Choosing moments to bound the energy of a pentagonal bipyramid in the Hubbard model

The seven sites have one orbital each, and the 15 bonds are 1–2–3–4–5–6, 1–5, 1–6, 1–7, 2–6, 2–7, 3–6, 3–7, 4–6, 4–7 and 5–7. The Hamiltonian is H = −t Σ hᵢⱼ + U Σ nᵢ↑nᵢ↓, where hᵢⱼ = Σσ (c†ᵢσ cⱼσ + h.c.) hops along a bond. Here t = 1 and U = 6, so energies are in units of t.

E₀ is the lowest energy of this finite lattice model with five electrons. Which of 10 families of constraints raise a lower bound on it most cheaply?

Bounds are rounded outwards (lower ones down, upper ones up), and in the table of candidates, shares between 1.5% and 2% are rounded down. Unless stated otherwise, gaps and percentages come from the printed numbers.

The one-electron levels are −4.317, −0.618 (twice), 0, 1.618 (twice) and 2.317, so five free electrons leave an open shell, with three in the two orbitals at −0.618, at a total of −10.49. With the interaction, the best determinant found gives E₀ ≤ −7.0086, and a Lanczos vector of spin 1/2 over 735 determinants gives E₀ ≤ −7.6903. Their difference, 0.6817, serves as the correlation energy.

A ground state chosen with total Sᶻ = ½ makes the matrix ⟨A†B⟩ positive semidefinite for A, B in any list of operators, and has ⟨A†(Σnᵢ − 5)⟩ = ⟨A†(Sᶻ − ½)⟩ = 0, so the least ⟨H⟩ under these conditions is a lower bound. The first list has 1, cᵢσ, nᵢ, nᵢ↑nᵢ↓, cᵢ↑cᵢ↓, the spins Sᵢ and their adjoints. Operators that lead to an impossible sector are set to annihilate the state. Averaging over the 20 permutations of the sites that preserve H leaves 49 unknown moments, and the bound is −10.4874, which up to rounding is no better than dropping the interaction. No state has the optimal moments found. They make site 1 empty, single and double with probabilities p₀ = 0.140, p₁ = 0.860 and p₂ = 0.000, for which Cauchy–Schwarz limits √(⟨h₁₂⟩² + ⟨h₁₅⟩² + ⟨h₁₆⟩² + ⟨h₁₇⟩²) to √(8p₁)(√p₀ + √p₂) = 0.98, yet they have √(0.891² + 0.891² + 0.603² + 0.603²) = 1.52.

At site 1 the equations of motion are
  [c₁↑, H] = −c₂↑ − c₅↑ − c₆↑ − c₇↑ + 6n₁↓c₁↑,
  [n₁↓c₁↑, H] = 6n₁↓c₁↑ − (n₁↓c₂↑ − S⁻₁c₂↓ + c†₂↓c₁↑c₁↓) − (n₁↓c₅↑ − S⁻₁c₅↓ + c†₅↓c₁↑c₁↓) − (n₁↓c₆↑ − S⁻₁c₆↓ + c†₆↓c₁↑c₁↓) − (n₁↓c₇↑ − S⁻₁c₇↓ + c†₇↓c₁↑c₁↓).
They suggest some of these 10 candidates, each taken together with adjoints, spin-rotated images and i ↔ j:
- Hubbard operators: nᵢ↓cᵢ↑ on the 7 sites
- bond hops: c†ᵢσ cⱼσ′ on the 15 bonds
- bond pairs: cᵢσ cⱼσ′ on the 15 bonds
- spin-dressed electrons: Sᶻᵢcⱼ↑ + S⁻ᵢcⱼ↓ on the 15 bonds
- charge-dressed electrons: nᵢcⱼ↑ on the 15 bonds
- exchange operators: Sᵢ·Sⱼ on the 15 bonds
- spin-dressed Hubbard operators: Sᶻᵢ(nⱼ↓ − ½)cⱼ↑ + S⁻ᵢ(nⱼ↑ − ½)cⱼ↓ on the 15 bonds
- distant spin dressings: Sᶻᵢcₖ↑ + S⁻ᵢcₖ↓ on the 6 pairs i, k two bonds apart
- distant charge dressings: nᵢcₖ↑ on the 6 pairs i, k two bonds apart
- three-site density matrices: ρ ⪰ 0 on the 30 connected triples

Each round tries every candidate left. The table gives the share of the remaining gap that it closes, and in brackets the moments that it adds. Of those that close at least 2% and a third of the round's largest share, the best per added moment is kept. A row ends when its family is kept. We stop after six rounds. Figures for sets whose bounds aren't printed use unrounded values.

candidate | round 1 | round 2 | round 3 | round 4 | round 5 | round 6
Hubbard operators | 57% (18)
bond hops | 29% (108) | 0.4% (102) | 10% (92) | 9% (84) | 4% (60) | 2% (50)
bond pairs | 14% (65) | 0% (59) | 6% (59) | 7% (59) | 0% (48) | 0% (38)
spin-dressed electrons | 0% (94) | 62% (101) | 41% (131) | 42% (155)
charge-dressed electrons | 9% (89) | 13% (93) | 14% (128) | 12% (113) | 46% (106)
exchange operators | 0% (26) | 0% (26) | 1.6% (25) | 1% (25) | 1% (14) | 1.7% (14)
spin-dressed Hubbard operators | 0% (106) | 9% (101) | 13% (147) | 20% (179) | 30% (189) | 27% (247)
distant spin dressings | 0% (33) | 71% (35)
distant charge dressings | 0.4% (32) | 19% (34) | 17% (47)
three-site density matrices | 37% (402) | 44% (384) | 21% (372) | 19% (360) | 23% (275) | 20% (244)

round | added | moments | largest block | seconds for the kept set | E₀ ≥ | gap/correlation energy
1 | Hubbard operators | 67 | 11 | 0.06 | −8.9042 | 178%
2 | distant spin dressings | 102 | 14 | 0.1 | −8.0440 | 52%
3 | distant charge dressings | 149 | 20 | 0.1 | −7.9852 | 43%
4 | spin-dressed electrons | 304 | 31 | 0.6 | −7.8600 | 25%
5 | charge-dressed electrons | 410 | 38 | 1.2 | −7.7826 | 14%
6 | spin-dressed Hubbard operators | 657 | 49 | 2.9 | −7.7579 | 9.9%

The distant spin dressings work together with the Hubbard operators: they raise the bound by under 0.001 in round 1, but by 0.8602 in round 2. Once the distant spin dressings are in, the gain from spin-dressed electrons falls from 0.753 to 0.144. Leaving one family out of the final set multiplies its gap by 19 (Hubbard operators), 3.2 (distant spin dressings), 1.53 (distant charge dressings), 3.2 (spin-dressed electrons), 1.76 (charge-dressed electrons) and 1.37 (spin-dressed Hubbard operators).

Here are some uncertified moments of the optima found, beside the symmetry-averaged trial state's. Spin correlations are left out where the energy needn't fix them yet.

moment | round 1 | round 2 | round 6 | trial state
⟨n₁⟩ | 0.697 | 0.721 | 0.688 | 0.668
⟨n₆⟩ | 0.757 | 0.698 | 0.779 | 0.830
⟨n₁↑n₁↓⟩ | 0.017 | 0.028 | 0.027 | 0.026
⟨n₆↑n₆↓⟩ | 0.020 | 0.030 | 0.039 | 0.042
⟨h₁₂⟩ | 0.758 | 0.741 | 0.729 | 0.738
⟨h₁₆⟩ | 0.588 | 0.554 | 0.540 | 0.530
⟨S₁·S₂⟩ | – | – | −0.054 | −0.022
⟨S₁·S₆⟩ | – | – | −0.147 | −0.170

The mean occupations per one-electron orbital, each rounded on its own, are:

level | round 1 | round 2 | round 6 | trial state
−4.317 | 1.939 | 1.872 | 1.867 | 1.867
−0.618 | 1.099 | 1.147 | 1.042 | 0.993
0.000 | 0.823 | 0.698 | 0.888 | 1.000
1.618 | 0.020 | 0.046 | 0.049 | 0.034
2.317 | 0.0001 | 0.045 | 0.062 | 0.079

With the multipliers checked in interval arithmetic, the families kept give −7.7579 ≤ E₀ ≤ −7.6903. For other values of U, here is the bracket with the first list and Hubbard operators, and the share of it that one more family closes.

U | −8 | −2 | 1 | 2 | 4 | 8 | 16
E₀ ≤ | −21.696 | −12.644 | −9.627 | −8.918 | −8.196 | −7.313 | −6.472
E₀ ≥ | −23.509 | −13.189 | −9.837 | −9.552 | −9.189 | −8.676 | −8.109
bond hops | 0% | 0% | 0% | 0.3% | 0.5% | 0.3% | 0.1%
bond pairs | 0% | 0% | 0% | 0% | 0% | 0% | 0%
spin-dressed electrons | 9% | 15% | 44% | 48% | 61% | 61% | 58%
charge-dressed electrons | 24% | 27% | 6% | 8% | 13% | 13% | 13%
exchange operators | 0% | 0% | 0% | 0% | 0% | 0% | 0%
spin-dressed Hubbard operators | 2% | 3% | 1% | 3% | 7% | 11% | 21%
distant spin dressings | 23% | 39% | 55% | 53% | 67% | 71% | 65%
distant charge dressings | 30% | 37% | 17% | 18% | 19% | 19% | 17%
three-site density matrices | 50% | 48% | 20% | 24% | 39% | 47% | 48%